Delsarte–Yudin bounds for 11 particles on the sphere S⁴ with the flat-topped repulsion exp(−(r/1.2)⁴)

N = 11 classical particles lie on the unit sphere in ℝ⁵, and r is the chord between two. The energy E sums exp(−(r/1.2)⁴) over all 55 pairs, and E₀ is its minimum. Particles may coincide.

Bounds are rounded outwards (lower ones down, upper ones up). Gaps and the slack on the trial come from the printed bounds, and shares of the slack are rounded so that they add up.

Write exp(−(r/1.2)⁴) as f(t), with t = x·y = 1 − r²/2. The zonal polynomials of S⁴ are P₁ = t, P₂ = (5t² − 1)/4, P₃ = (7t³ − 3t)/4, P₄ = (21t⁴ − 14t² + 1)/8, P₅ = (33t⁵ − 30t³ + 5t)/8, … By the addition theorem, each structure factor S_k = 1 + (2/11) Σ_pairs P_k(t) is a sum of squares. For h = Σ c_k P_k,
E = 60.5 c₀ − 5.5 h(1) + Σ_pairs (f − h) + 5.5 Σ_(k≥1) c_k S_k,
so E₀ ≥ 60.5 c₀ − 5.5 h(1) if h ≤ f and c₁, c₂, … ≥ 0. Numerically f = 0.265 + 0.587 P₁ + 0.390 P₂ − 0.0344 P₃ − 0.169 P₄ − 0.0681 P₅ + 0.0123 P₆ + … The negative P₃ term rules out h = f.

Linear programs find h, and interval arithmetic proves h ≤ f. The dual optimum (uncertified) gives a particle w partners at each contact point t, and its first negative S_k shows the least degree worth trying next.
degree | t (w) with w ≥ 0.01 | f(t) | lower bound | next S_k ≤ −0.002 (k ≤ 20) | seconds
1 | −0.1 (10) | 0.097 | 5.32 | S₂ = −1.4 | 0.05
2 | −1 (0.74), −0.075 (8.8), 1 (0.41) | 0.0004, 0.108, 1 | 7.478 | – | 0.02

The best of 300 descents puts the particles on 10 sites, to within r = 0.02: 1 site holding 2 and 9 sites holding 1. Pairs of sites lie at t = −1 (×1), −0.990 (×4), −0.069 (×8), 0.005 (×24), 0.069 (×8). Its S_k start 0.018, 0.10, 0.18, 3.3, 0.11, 1.5. Its verified energy gives 7.478 ≤ E₀ ≤ 7.823. Random positions average 14.562, so the correlation energy (the amount that the upper bound saves) is 6.739. Relative to the correlation energy, the gap is 37% at degree 1 and 5.1% at 2.

A short certificate is exactly
h = 0.21449 + 0.4998 P₁ + 0.2857 P₂,
with h ≤ f proved on 11 subintervals. It has h(1) = 0.99999 against f(1) = 1, so E₀ ≥ 7.476. Its slack on the trial is 0.347. From unrounded values, the S_k supply 59.9% of that, including S₁ (14.5%) and S₂ (45.4%). The table shares out the rest, assigning the trial's pairs to the nearest local minimum of f − h.
t | P₁, P₂ | f | h | pairs | share of slack
−1 | −1, 1 | 0.00045 | 0.00039 | 6 | 2.5%
−0.075 | −0.075, −0.243 | 0.10761 | 0.10759 | 48 | 37.6%
1 | 1, 1 | 1.00000 | 0.99999 | 1 | under 0.1%

The same h gives E₀ ≥ 0.107245N² − 0.499995N for every N.
N | lower | trial's sites × occupancy | upper
9 | 4.186 | 9×1 | 4.398
10 | 5.7245 | 10×1 | 5.8139
11 | 7.476 | 1×2 + 9×1 | 7.823
12 | 9.443 | 6×2 | 9.731
13 | 11.624 | 6×2 + 1×1 | 12.104

Must particles come close? If all pairs have r ≥ r₀, h ≤ f is only needed there, and degree 20 gives E ≥ 7.638 for r₀ = 0.4, E ≥ 7.679 for r₀ = 0.5 and E ≥ 7.718 for r₀ = 0.6. The upper bound isn't exceeded, so this decides nothing.